Onsager's lower bound for Ts¹⁰⁺

The tennessine ion Ts¹⁰⁺ has 107 electrons and a fixed nucleus, with H = Σᵢ(−½∇ᵢ² − 117/rᵢ) + W (continuum, nonrelativistic, atomic units), where W sums 1/rᵢⱼ over 5671 pairs. Bound its lowest energy E by replacing W with a one-electron potential.

Bounds are rounded outwards (lower ones down, upper ones up). Gaps and percentages come from the printed numbers.

The Hartree–Fock determinant [Rn] 5f¹⁴ 6d⁷ ⁴F gives E ≤ −45376. Its repulsion, 16117, is a spherical Hartree energy of 16750 less X = 633 for exchange and self-interaction. Dropping W leaves hydrogenic shells with 2, 8, 18, 32 and 47 electrons, so E ≥ −117²(2/2 + 8/8 + 18/18 + 32/32 + 47/50) ≥ −67624.

Smear each electron into a unit cloud ∝ exp(−|x − xᵢ|²/s²). By Newton's theorem two clouds repel by at most 1/rᵢⱼ, and the 107 clouds minus any screening charge σ have positive Coulomb energy, a square that we drop. If σ is a sum of Gaussians with charges q and radii a,

W ≥ Σᵢu(rᵢ) − D,  u(r) = Σq erf(r/√(a² + s²))/r − 1/(√(2π)s),  D = ΣΣqq′/√(π(a² + a′²)).

The electrons are now independent, so E is at least the sum of the 107 lowest levels of −½∇² − 117/r + u, less D. One Gaussian, with q = 81, a = 0.18 and s = 0.046, makes u = 81 erf(r/√0.034516)/r − 1/(0.046√(2π)) and D = 81²/(0.18√(2π)) ≤ 14541.45. Sturm counts bound the levels from below, per electron: 1s² −6362.26, 2s² −1241.93, 2p⁶ −1237.98, 3s² −341.05, 3p⁶ −333.77, 3d¹⁰ −318.37, 4s² −110.64, 4p⁶ −104.02, 4d¹⁰ −89.69, 4f¹⁴ −64.60, 5s² −59.04, 5p⁶ −56.17, 5d¹⁰ −50.43, 5f¹⁴ −41.94, 6s² −39.23, 6p⁶ −37.79, 6d⁷ −34.94, so E ≥ −33247.72 − 14541.45 ≥ −47790.

Mean radii run from 0.013 to 1.2, so let each electron take, at each r, the allowed s that makes u largest. Each row refits the parameters (the first four rows start from the later ones), and its gap is measured from −45376.

Gaussians in σ | total charge | allowed widths | E ≥ | gap | gap/X | seconds
1 | 81 | 0.046 | −47790 | 2414 | 3.81 | 0.7
6 | 107.15 | 0.036 | −46762 | 1386 | 2.19 | 0.7
6 | 107.07 | 0.021, 0.078 | −46260 | 884 | 1.40 | 1
6 | 107.1 | 0.017, 0.043, 0.13 | −46124 | 748 | 1.18 | 1
1 | 79.7 | all | −47372 | 1996 | 3.15 | 0.4
2 | 98.1 | all | −46196 | 820 | 1.30 | 0.6
3 | 104 | all | −46021 | 645 | 1.02 | 2
4 | 105.3 | all | −45998 | 622 | 0.983 | 2
5 | 106.6 | all | −45994 | 618 | 0.976 | 3
6 | 107 | all | −45993 | 617 | 0.975 | 3

Of the first row's gap, more Gaussians alone remove 43%, free widths alone 17%, and both 74%.

With the single width 0.036, (q, a) = (0.75, 0.03), (3.6, 0.046), (12.9, 0.069), (33.3, 0.17), (34.9, 0.43), (21.7, 0.92) gives D ≤ 15994.24 and, per electron, the lower bounds 1s² −6251.61, 2s² −1167.27, 2p⁶ −1153.76, 3s² −325.55, 3p⁶ −313.54, 3d¹⁰ −286.42, 4s² −103.69, 4p⁶ −97.02, 4d¹⁰ −83.06, 4f¹⁴ −62.01, 5s² −37.81, 5p⁶ −34.74, 5d¹⁰ −28.72, 5f¹⁴ −20.67, 6s² −19.35, 6p⁶ −18.22, 6d⁷ −16.23, so E ≥ −30767.37 − 15994.24 ≥ −46762.

The last row's (q, a) = (1.5, 0.012), (4.8, 0.031), (12.5, 0.074), (31.1, 0.17), (37.2, 0.43), (19.9, 0.92) gives D ≤ 16625.42 (the unrounded sum of self-energies near 74.8, 297, 842, 2270, 1284, 172 and cross terms near 244, 282, 309, 146, 36.6, 844, 975, 467, 117, 2366, 1203, 304, 2823, 746, 823). At a few radii, with one term for each Gaussian and the smeared electron's self-energy last, adding the terms as rounded:

r | best s | u(r) | screened charge 117 − ru
0.01 | 0.0093 | 97 + 162 + 188 + 206 + 98 + 24 − 43 = 732 | 109.7
0.03 | 0.015 | 49 + 125 + 177 + 204 + 97 + 24 − 27 = 649 | 97.5
0.1 | 0.033 | 15.0 + 47.9 + 114.9 + 182.2 + 95.6 + 24.3 − 12.1 = 467.8 | 70.2
0.3 | 0.081 | 5.0 + 16.0 + 41.7 + 101.2 + 82.8 + 23.5 − 4.9 = 265.3 | 37.4
1 | 0.29 | 1.50 + 4.80 + 12.50 + 31.10 + 36.96 + 17.06 − 1.38 = 102.54 | 14.5
3 | 1.2 | 0.50 + 1.60 + 4.16 + 10.36 + 12.39 + 6.60 − 0.33 = 35.28 | 11.2

Its lowest levels, beside those of the bare nucleus:

subshell | electrons | −117²/2n² | level ≥ | running sum
1s | 2 | −6845 | −6125.29 | −12250.58
2s | 2 | −1711 | −1128.17 | −14506.92
2p | 6 | −1711 | −1102.32 | −21120.84
3s | 2 | −761 | −315.82 | −21752.48
3p | 6 | −761 | −302.04 | −23564.72
3d | 10 | −761 | −275.72 | −26321.92
4s | 2 | −428 | −97.13 | −26516.18
4p | 6 | −428 | −90.13 | −27056.96
4d | 10 | −428 | −76.74 | −27824.36
4f | 14 | −428 | −57.73 | −28632.58
5s | 2 | −274 | −30.03 | −28692.64
5p | 6 | −274 | −26.82 | −28853.56
5d | 10 | −274 | −20.87 | −29062.26
5f | 14 | −274 | −13.00 | −29244.26
6s | 2 | −190 | −10.26 | −29264.78
6p | 6 | −190 | −9.01 | −29318.84
6d | 7 | −190 | −6.85 | −29366.79

So E ≥ −29366.79 − 16625.42 ≥ −45993, and the gap of 617 is 1.4% of the upper bound's size and 3.8% of the repulsion. Deleting each Gaussian in turn, without refitting, costs 73, 386, 1360, 3769, 1885 and 202.

Evaluating each step in the determinant splits the gap (uncertified):

source | first row | last row
smearing | 890 | 267
square: clouds about their spherical mean | 535 | 344
square: that mean minus σ | 864 | 2
the rest: orbital relaxation, mesh and rounding | 125 | 4

The hole energy, u minus the potential of σ, stands in for exchange. Per electron:

orbital | ⟨r⟩ | s there | exchange | hole energy | ratio
1s | 0.013 | 0.010 | −41.5 | −63.3 | 1.5
2s | 0.054 | 0.022 | −17.7 | −30.6 | 1.7
2p | 0.045 | 0.019 | −17.7 | −34.0 | 1.9
3s | 0.13 | 0.039 | −9.50 | −17.1 | 1.8
3p | 0.12 | 0.037 | −9.38 | −18.0 | 1.9
3d | 0.11 | 0.035 | −9.28 | −19.0 | 2.0
4s | 0.27 | 0.073 | −5.26 | −9.64 | 1.8
4p | 0.26 | 0.070 | −5.11 | −9.87 | 1.9
4d | 0.26 | 0.070 | −4.87 | −10.1 | 2.1
4f | 0.23 | 0.062 | −4.53 | −10.3 | 2.3
5s | 0.52 | 0.14 | −2.86 | −5.26 | 1.8
5p | 0.53 | 0.14 | −2.71 | −5.22 | 1.9
5d | 0.55 | 0.15 | −2.41 | −5.01 | 2.1
5f | 0.60 | 0.16 | −1.88 | −4.53 | 2.4
6s | 1.0 | 0.29 | −1.18 | −2.43 | 2.1
6p | 1.1 | 0.33 | −1.05 | −2.29 | 2.2
6d | 1.2 | 0.37 | −0.835 | −1.98 | 2.4

Summed over the determinant's electrons, hole energies overshoot exchange by 44, 124, 164, 170, 83 and 18 in shells n = 1, 2, 3, 4, 5 and 6. The gap is 97 times the 6d orbital's binding energy, 6.36, far too coarse for ionization energies.